A four-state model of the dipole moment μ_z of pyrrolide, bounded by hand

Pyrrolide, C₄H₄N⁻, is the planar ring N–CH–CH–CH–CH, numbered 1 to 5 in that order. The ring atoms lie on a circle in the yz plane, with z pointing from its centre to N1 and numbers increasing from +z towards +y, and outside bonds are radial. Its bonds, and their symmetric copies, are N1–C2 = 1.35, C2–C3 = 1.41, C3–C4 = 1.42 and C–H = 1.09 Å. Take the Coulomb Hamiltonian Ĥ of 6 π electrons (30 more are frozen) in 5 orbitals: π₁² π₂² π₃² of Hartree–Fock (RHF) in cc-pVDZ, and the 2 virtual π combinations closest to the STO-3G space. A is the dipole moment μ_z, Σqz over all charges q, about the centre of nuclear charge (in D).

Keep only the RHF determinant Φ and the normalized parts π₂ π₃ → π₄ π₅ of ĤΦ, π₃ → π₅ of AΦ and π₃² → π₄² of ĤΦ. In that order, rounding defines a finite model. With rows separated by semicolons, the energy above Φ's, in 0.01 Eh, is
H = [0, 8, 0, 7; 8, 88, 0, 2; 0, 0, 44, −8; 7, 2, −8, 82],
and A = −1.485 + 0.1B, with
B = [0, 0, 41, 0; 0, −8, 36, 0; 41, 36, 28, 0; 0, 0, 0, −52].
Enclose ⟨B⟩ in the lowest eigenvector ψ of H, whose eigenvalue is E₀. Bounds are rounded outwards.

The bounds on s² and 2sΔ, and the second proof's energy U, are rounded up before they are used. Widths and the percentage come from the printed numbers.

Without its first row and column, H has Gershgorin discs that start at 88 − 2 = 86, 44 − 8 = 36 and 82 − 2 − 8 = 72. By interlacing, its second eigenvalue is at least β = 36. The discs of B give −52 ≤ B ≤ 105. A trial vector with mean energy U and variance σ² is within an angle of ψ whose sine s obeys s² ≤ σ²/(σ² + (β − U)²). If B has mean b and variance Δ² in it, splitting ψ along and across it gives b − 2sΔ − s²(b + 52) ≤ ⟨B⟩ ≤ b + 2sΔ + s²(105 − b).

Φ itself has U = b = 0, σ² = 8² + 7² = 113 and Δ² = 41² = 1681. So s² ≤ 113/(113 + 36²) ≈ 0.0802, 2sΔ ≤ 23.3, and ⟨B⟩ lies in [−28, 32].

First-order perturbation theory gives (1, −8/88, 0/44, −7/82), and 20 times that rounds to v = (20, −2, 0, −2). Then v·v = 408, Hv = (−30, −20, 16, −28) and Bv = (0, 16, 748, 104), so U = −504/408 ≈ −1.23529, σ² = 2340/408 − U² ≈ 4.2093, b = −240/408 ≈ −0.588 and Δ² = 570576/408 − b² ≈ 1398. So s² ≤ 4.2093/(4.2093 + 37.235²) ≈ 0.00303, 2sΔ ≤ 4.12, and ⟨B⟩ lies in [−4.9, 3.9].

Correcting each entry but the first by its residual over H_ii − U gives (20, −2 + 22.5/89.2, −16/45.2, −2 + 30.5/83.2), and 5 times that rounds to v = (100, −9, −2, −8). Then v·v = 10149, Hv = (−128, −8, −24, 42) and Bv = (−82, 0, 3720, 416), so U = −13016/10149 ≈ −1.282491, σ² = 18788/10149 − U² ≈ 0.20643, b = −18968/10149 ≈ −1.869 and Δ² = 14018180/10149 − b² ≈ 1378. So s² ≤ 0.20643/(0.20643 + 37.282²) ≈ 0.000149, 2sΔ ≤ 0.907, and ⟨B⟩ lies in [−2.8, −0.9].

A second proof needs no gap. If H + λB − L is positive, its mean in ψ gives λ⟨B⟩ ≥ L − E₀ ≥ L − U, with U = −1.2824 from the last v. Each L is just under the lowest eigenvalue of H + λB, found numerically, at the best of 12 round λ of each sign. For λ = 0.01 and L = −1.3037 that matrix is [1.3037, 8, 0.41, 7; 8, 89.2237, 0.36, 2; 0.41, 0.36, 45.5837, −8; 7, 2, −8, 82.7837]. Eliminating from the last row up, exactly but shown rounded, leaves [0.7118, 7.83088, 1.08646; 7.83088, 89.17538, 0.55327; 1.08646, 0.55327, 44.8106], then [0.68545, 7.81747; 7.81747, 89.16855], and finally 0.68545 − 7.81747²/89.16855 ≈ 9×10⁻⁵. All pivots are positive, so ⟨B⟩ ≥ (−1.3037 + 1.2824)/0.01 = −2.13.

For λ = −0.01 and L = −1.2736 that matrix is [1.2736, 8, −0.41, 7; 8, 89.3536, −0.36, 2; −0.41, −0.36, 44.9936, −8; 7, 2, −8, 83.7936]. Eliminating from the last row up, exactly but shown rounded, leaves [0.68883, 7.83292, 0.25831; 7.83292, 89.30586, −0.16905; 0.25831, −0.16905, 44.22982], then [0.68732, 7.83391; 7.83391, 89.30522], and finally 0.68732 − 7.83391²/89.30522 ≈ 0.0001. All pivots are positive, so ⟨B⟩ ≤ (−1.2736 + 1.2824)/(−0.01) = −0.88.

The second proof's interval is 1.5 times narrower than the first proof's best. Together they put ⟨B⟩ in [−2.13, −0.9], and this model's ⟨A⟩ in [−1.698, −1.575] D. Diagonalization (uncertified) gives E₀ = −1.2854, a second eigenvalue of 42.4 against β = 36, and ⟨B⟩ = −1.509, of whose size the width is 82%. With all ¹A₁ states of these orbitals, ⟨A⟩ would be −1.47; the bounds cover neither the truncation nor the rounding.